Free energy of the hard-core lattice gas on the triangle-centred kagome lattice

The infinite triangle-centred kagome lattice has sites A to E in each cell (x,y). The bonds are A–B, A–C(−1,0), A–E(0,−1), B–C, B–C(−1,0), B–D, B–E, B–E(0,−1), C–D, C–E, C–E(1,−1), D–E and their translates, where a bare letter means cell 0. Each site holds n = 0 or 1 particles. The Boltzmann weight has a factor (1 − nᵢnⱼ) for each bond and (1/2)^nᵢ for each site. Z sums these weights on a box of N sites with free boundaries. Bound p = lim (ln Z)/N, which is −βf per site.

Bounds are rounded outwards (lower ones down, upper ones up). Gaps and percentages come from the printed numbers.

Give the states 0, 1 independent probabilities (2/3, 1/3) on A and D; (1, 0) on B, C and E, which breaks no exclusion. By Gibbs–Bogoliubov, p is at least any state's entropy plus its mean log weight, here 0.2546 + (2/15) ln(1/2), so p ≥ 0.1621.

Order the sites by y, then x, then letter, and write the weight as a product of one factor W per site, which depends on that site and on a few earlier ones, its shield. Summing over the last site turns its W into a number R(shield), and so on backwards, so each site multiplies Z by between min R and max R. Moving a positive factor from some sites in one W to their translates in another leaves p unchanged, and can make R more even. Each site is numbered 0, and its shield 1, 2, … is the first k of its list, but always includes those before the semicolon, with which it interacts.
A: C(−1,0), E(0,−1); E(1,−1), E(−1,0), E(2,−1), E(−2,0), E(3,−1), E(−3,0)
B: A, C(−1,0), E(0,−1); E(1,−1), E(−1,0), E(2,−1), E(−2,0), E(3,−1)
C: B, E(1,−1); E(2,−1), E(−1,0), E(3,−1), E(−2,0), E(4,−1), E(−3,0)
D: C, B; E(−1,0), E(2,−1), E(−2,0), E(1,−1), E(3,−1), E(−3,0)
E: D, C, B; E(−1,0), E(2,−1), E(−2,0), E(1,−1), E(3,−1)
States that break an exclusion within the shield cannot occur, and are left out.

With nothing moved, only the sites that interact with site 0 matter.
A: With the exclusion already obeyed on 1–2, W = (1 − n₀n₁)(1 − n₀n₂) · (1/2)^n₀, so R(00) = 1 + 1/2 = 3/2, R(01) = R(10) = 1.
B: With the exclusion already obeyed on 1–2, 1–3 and 2–3, W = (1 − n₀n₁)(1 − n₀n₂)(1 − n₀n₃) · (1/2)^n₀, so R(000) = 1 + 1/2 = 3/2, R(001) = R(010) = R(100) = 1.
C: W = (1 − n₀n₁)(1 − n₀n₂) · (1/2)^n₀, so R(00) = 1 + 1/2 = 3/2, R(01) = R(10) = R(11) = 1.
D: With the exclusion already obeyed on 1–2, W = (1 − n₀n₁)(1 − n₀n₂) · (1/2)^n₀, so R(00) = 1 + 1/2 = 3/2, R(01) = R(10) = 1.
E: With the exclusion already obeyed on 1–2, 1–3 and 2–3, W = (1 − n₀n₁)(1 − n₀n₂)(1 − n₀n₃) · (1/2)^n₀, so R(000) = 1 + 1/2 = 3/2, R(001) = R(010) = R(100) = 1.
Hence 1 × 1 × 1 × 1 × 1 ≤ e^(5p) ≤ 3/2 × 3/2 × 3/2 × 3/2 × 3/2, and 0.000 ≤ p ≤ 0.406.

At k = 2, move factors from 1 of A to 0 of C; 2 of A to 0 of E; 2 of B to 0 of C; 2 of D to 0 of B; 1 of D to 0 of C; 3 of E to 0 of B; 2 of E to 0 of C and 1 of E to 0 of D.
A: With the exclusion already obeyed on 1–2, W = (1 − n₀n₁)(1 − n₀n₂) · (1/2)^n₀ · (3/2)^(n₁ + n₂), and R = 1 + 1/2 = 3/2 always.
B: With the exclusion already obeyed on 1–2, 1–3 and 2–3, W = (1 − n₀n₁)(1 − n₀n₂)(1 − n₀n₃) · (1/2)^n₀ · (5/4)^n₂ · (5/7)^n₀ · (3/4)^n₀, so R(000) = 1 + 15/56 = 71/56, R(001) = R(100) = 1, R(010) = 5/4.
C: W = (1 − n₀n₁)(1 − n₀n₂) · (1/2)^n₀ · (2/3)^n₀ · (4/5)^n₀ · (5/7)^n₀ · (3/4)^n₀, so R(00) = 1 + 1/7 = 8/7, R(01) = R(10) = R(11) = 1.
D: With the exclusion already obeyed on 1–2, W = (1 − n₀n₁)(1 − n₀n₂) · (1/2)^n₀ · (7/5)^(n₁ + n₂) · (3/4)^n₀, so R(00) = 1 + 3/8 = 11/8, R(01) = R(10) = 7/5.
E: With the exclusion already obeyed on 1–2, 1–3 and 2–3, W = (1 − n₀n₁)(1 − n₀n₂)(1 − n₀n₃) · (1/2)^n₀ · (2/3)^n₀ · (4/3)^(n₁ + n₂ + n₃), and R = 1 + 1/3 = 4/3 always.
Hence 3/2 × 1 × 1 × 11/8 × 4/3 ≤ e^(5p) ≤ 3/2 × 71/56 × 8/7 × 7/5 × 4/3, and 0.202 ≤ p ≤ 0.281.

Next, arbitrary moved factors are optimized for each side separately, the lower one by a local search. The upper bound is then the Markov entropy decomposition, which replaces the entropy per site by that of a site given its shield. Gaps are relative to Δ ≈ 0.254, the midpoint of the best bounds.
k | shield states | p ≥ | p ≤ | gap/Δ | time
2 | 18 | 0.2533 | 0.2567 | 1.3% | 0.2 s
3 | 28 | 0.2533 | 0.2567 | 1.3% | 0.2 s
4 | 54 | 0.25368 | 0.25381 | 0.051% | 0.3 s
5 | 106 | 0.253689 | 0.253759 | 0.028% | 0.4 s
6 | 204 | 0.2536959 | 0.2537058 | 0.0039% | 0.6 s
7 | 400 | 0.2537027 | 0.2537041 | 0.00055% | 0.8 s
8 | 800 | 0.25370290 | 0.25370307 | 6.7×10⁻⁵% | 2 s

The Bethe approximation, 0.2622, lies 3.3% of Δ above the best upper bound. At k = 7, the upper bound is 0.406 with nothing moved, 0.25668 with one-site factors, 0.2537061 with pairs and 0.2537041 with triples, as with all factors.

The local distribution that attains the k = 8 upper bound has, uncertified, ⟨nᵢ⟩ = 0.156, against 0.133 in the product state. With the weight (1/2)^(nᵢ) changed to w^(nᵢ), w = 250/501 gives p ≤ 0.25339239 and w = 501/1000 gives p ≤ 0.25401400. As p is convex in ln w, with slope ⟨nᵢ⟩, chords to p ≥ 0.25370290 prove 0.15541 ≤ ⟨nᵢ⟩ ≤ 0.15571, averaged over sites. For the entropy s = p − ⟨nᵢ⟩ ln(1/2) that means 0.36142 ≤ s ≤ 0.36164, out of ln 2 = 0.693.